Ising model on the triangles-in-kagome lattice, with J₁, J₁′, J₂, J₃ and J₃′

The infinite triangles-in-kagome lattice has sites (2,0), (0,2), (2,2) of type A and (−1,−1), (2,−1), (1,1), (2,1), (−1,2), (1,2) of type B, repeated with periods (4,0) and (0,4), with metric R² = x² + xy + y². Each site has a spin σ = ±1, and H = Σ J σᵢσⱼ, counting each pair once, with couplings labelled by symmetry class.

class | R² | example | pairs per site
1 | 1 | (2,0) to (1,1), A–B | 4/3
1′ | 1 | (1,1) to (2,1), B–B | 2/3
2 | 3 | (2,0) to (1,2), A–B | 2/3
3 | 4 | (2,0) to (0,2), A–A | 2/3
3′ | 4 | (3,−1) to (1,1), B–B | 2/3

Bound the ground-state energy per site, E₀, for (J₁, J₁′, J₂, J₃, J₃′) = (8, −7, −1, 9, 2), (5, 4, 2, 3, 4), (3, 1, 2, 1, 3) and (−4, 4, 2, 2, 1).

With spatial averages C = ⟨σᵢσⱼ⟩, the energy per site is E = (4/3)J₁C₁ + (2/3)J₁′C₁′ + (2/3)J₂C₂ + (2/3)J₃C₃ + (2/3)J₃′C₃′. An inequality that holds in every state of a small cluster can be averaged over all the cluster's symmetry images. That makes it a linear constraint on these moments in any configuration, periodic or not. Below, a, b, c, … are the values on a cluster's sites, in order, and brackets give the classes of their pairs. Each step adds a constraint that the last optimum violates, and minimizes E again. The steps were picked from a wider search, with the final certificate known.

For (8, −7, −1, 9, 2), E = (32/3)C₁ − (14/3)C₁′ − (2/3)C₂ + 6C₃ + (4/3)C₃′. Term by term, E ≥ −70/3 at the moments (C₁, C₁′, C₂, C₃, C₃′) = (−1, 1, 1, −1, −1).
On the equilateral triangle a (2,0), b (0,2), c (2,2) [all pairs in class 3], ⟨(a+b+c)²⟩ = 3 + 6C₃ ≥ 1, as the sum is odd, so L₁ = 1 + 3C₃ ≥ 0. It was −2 at the last optimum; now linear programming gives E ≥ −58/3 at (−1, 1, 1, −1/3, −1).
On the straight row a (3,−1), b (2,0), c (1,1) [ab, bc in class 1; ac in 3′], (a+b+c)² ≥ 1 gives L₂ = 1 + 2C₁ + C₃′ ≥ 0. It was −2; now E ≥ −50/3 at (−1, 1, 1, −1/3, 1).
On (2,0), (1,1), (1,2) [ab in 1; bc in 1′; ac in 2], (a+b−c)² ≥ 1 gives L₃ = 1 + C₁ − C₁′ − C₂ ≥ 0. It was −2; now E ≥ −46/3 at (−1, 1, −1, −1/3, 1).
On (2,0), (2,1), (0,2) [ab in 1; bc in 2; ac in 3], (a+b+c)² ≥ 1 gives L₄ = 1 + C₁ + C₂ + C₃ ≥ 0. It was −4/3; now E ≥ −94/9 at (−1/3, 1, −1/3, −1/3, −1/3).
The certificate is E + 94/9 = (7/9)L₁ + (4/3)L₂ + (13/3)L₃ + (11/3)L₄ + (1/3)(1 − C₁′), in which no term is negative. From above, a search of periodic cells suggests σ = −1 only at (2,−2), (3,−2), (2,−1), (3,−1), (1,1), (2,1), (0,2), (1,2), (2,4), with periods (4,0), (−4,8) (18-site cell). Per cell 16 of 24, 0 of 12, 8 of 12, 8 of 12 and 8 of 12 pairs are antiparallel, which matches the optimum, so E₀ = −94/9.
Relative to the ordering energy (a uniformly random configuration’s energy minus this one’s), 94/9, the gap went 123%, 85%, 60%, 47%, 0, and dropping one constraint reopens it to 15% (L₁), 21% (L₂), 60% (L₃) or 47% (L₄). For general couplings the multipliers are (2J₃ + 2J₃′ − 2J₁ − J₂)/9 on L₁, 2J₃′/3 on L₂, (2J₁ − J₂ − 2J₃′)/3 on L₃, (2J₁ + J₂ − 2J₃′)/3 on L₄ and (J₂ + 2J₃′ − 2J₁ − 2J₁′)/3 on (1 − C₁′). Varying J₃ alone, the proof holds for J₃ ≥ 11/2. Below 11/2 the structure is beaten by σ = +1 on type A and σ = −1 on type B, with moments (−1, 1, −1, 1, 1).

For (5, 4, 2, 3, 4), E = (20/3)C₁ + (8/3)C₁′ + (4/3)C₂ + 2C₃ + (8/3)C₃′. With L₁ to L₄, E ≥ −62/9 at (−1, −1, 1/3, −1/3, 1).
On the sites of L₃, (a+b+c)² ≥ 1 gives L₅ = 1 + C₁ + C₁′ + C₂ ≥ 0. It was −2/3; now E ≥ −6 at (−1, −1, 1, −1/3, 1).
On (1,1), (2,1), (1,2) [all pairs in class 1′], (a+b+c)² ≥ 1 gives L₆ = 1 + 3C₁′ ≥ 0. It was −2; now E ≥ −46/9 at (−1, −1/3, 1/3, −1/3, 1).
On a (2,0), b (1,1), c (2,1), d (0,2), e (2,2) [ab, ac, bd, ce in 1; bc in 1′; be, cd in 2; ad, ae, de in 3], ⟨(a+b+c+d+e)²⟩ = 5 + 8C₁ + 2C₁′ + 4C₂ + 6C₃ ≥ 1, so L₇ = 2 + 4C₁ + C₁′ + 2C₂ + 3C₃ ≥ 0. It was −8/3; now E ≥ −14/3 at (0, −1/3, −2/3, −1/9, −1).
The certificate is E + 14/3 = 2L₂ + (2/3)L₆ + (2/3)L₇ + (2/3)(1 + C₃′). Take σ = −1 only at (0,−2), (1,−2), (2,−1), (2,0), (1,1), (0,2), (3,2), (2,3), (1,5), with periods (4,0), (−4,8) (18-site cell). Per cell 12 of 24, 8 of 12, 8 of 12, 8 of 12 and 12 of 12 pairs are antiparallel, and the moments are (0, −1/3, −1/3, −1/3, −1), so E₀ = −14/3.
Relative to the ordering energy, 14/3, the gap went 48%, 29%, 9.5%, 0, and dropping one constraint reopens it to 86% (L₂), 29% (L₆) or 9.5% (L₇). The simpler choice of σ = −1 only where x − y ≡ 1, 2 mod 4 (9-site cell) has moments (−1/3, −1/3, 1/3, −1/3, −1/3), so the certificate's nonzero term is 1 + C₃′ = 2/3, and it lies (2/3)·(2/3) = 4/9 above the lower bound.

For (3, 1, 2, 1, 3), E = 4C₁ + (2/3)C₁′ + (4/3)C₂ + (2/3)C₃ + 2C₃′. With L₁ to L₇, E ≥ −10/3 at (0, 0, −1, 0, −1).
The certificate is E + 10/3 = (4/3)L₂ + (4/9)L₅ + (2/9)L₇ + (4/9)(1 + C₂) + (2/3)(1 + C₃′). Take σ = −1 only at (−2,−2), (0,−2), (1,−2), (5,−2), (2,−1), (3,−1), (−2,0), (2,0), (−2,1), (5,1), (−1,2), (0,2), (2,2), (3,2), (−1,3), (2,3), (−2,5), (1,5), with periods (8,0), (0,8) (36-site cell). Per cell 24 of 48, 12 of 24, 24 of 24, 12 of 24 and 24 of 24 pairs are antiparallel, which matches the optimum, so E₀ = −10/3.
Relative to the ordering energy, 10/3, dropping one constraint reopens the gap to 80% (L₂) or 4.4% (L₅). Dropping just L₇ costs nothing. As C₁ = (1/2)L₂ − (1/2)(1 + C₃′), any configuration within ε of E₀ has −(3/4)ε ≤ C₁ ≤ (3/8)ε.

For (−4, 4, 2, 2, 1), E = −(16/3)C₁ + (8/3)C₁′ + (4/3)C₂ + (4/3)C₃ + (2/3)C₃′. With L₁ to L₇, E ≥ −26/3 at (1, −1/3, −1, −1/3, −1).
On (2,0), (1,1), (2,1) [ab, ac in 1; bc in 1′], (b+c−a)² ≥ 1 gives L₈ = 1 − 2C₁ + C₁′ ≥ 0. It was −4/3; now E ≥ −46/9 at (1, 1, −1, −1/3, −1).
On the sites of L₂, (a−b+c)² ≥ 1 gives L₉ = 1 − 2C₁ + C₃′ ≥ 0. It was −2; now E ≥ −14/3 at (1/3, −1/3, −1, −1/3, −1/3).
The certificate is E + 14/3 = (4/9)L₁ + (2/9)L₆ + 2L₈ + (2/3)L₉ + (4/3)(1 + C₂). Take σ = −1 only at (1,−2), (2,−2), (2,−1), (2,0), (1,1), (0,2), (3,2), (3,3), (2,5), with periods (4,0), (−4,8) (18-site cell). Per cell 8 of 24, 8 of 12, 12 of 12, 8 of 12 and 8 of 12 pairs are antiparallel, which matches the optimum, so E₀ = −14/3.
Relative to the ordering energy, 14/3, the gap went 86%, 9.5%, 0, and dropping one constraint reopens it to 57% (L₈) or 9.5% (L₉). Dropping just L₁ or L₆ costs nothing. For general couplings the multipliers are 2J₃/9 on L₁, (2J₁ + 2J₁′ + 2J₃′)/9 on L₆, (−2J₁ − 2J₃′)/3 on L₈, 2J₃′/3 on L₉ and 2J₂/3 on (1 + C₂). Varying J₂ alone, the proof holds for J₂ ≥ 0. Below 0 the structure is beaten by σ = +1 only at (1,2), (2,2), (2,3), with periods (4,0), (0,4) (9-site cell), with moments (1/3, −1/3, −1/3, −1/3, −1/3).

The searches whose results were kept took 0.01 s, with candidate clusters and inequalities already listed.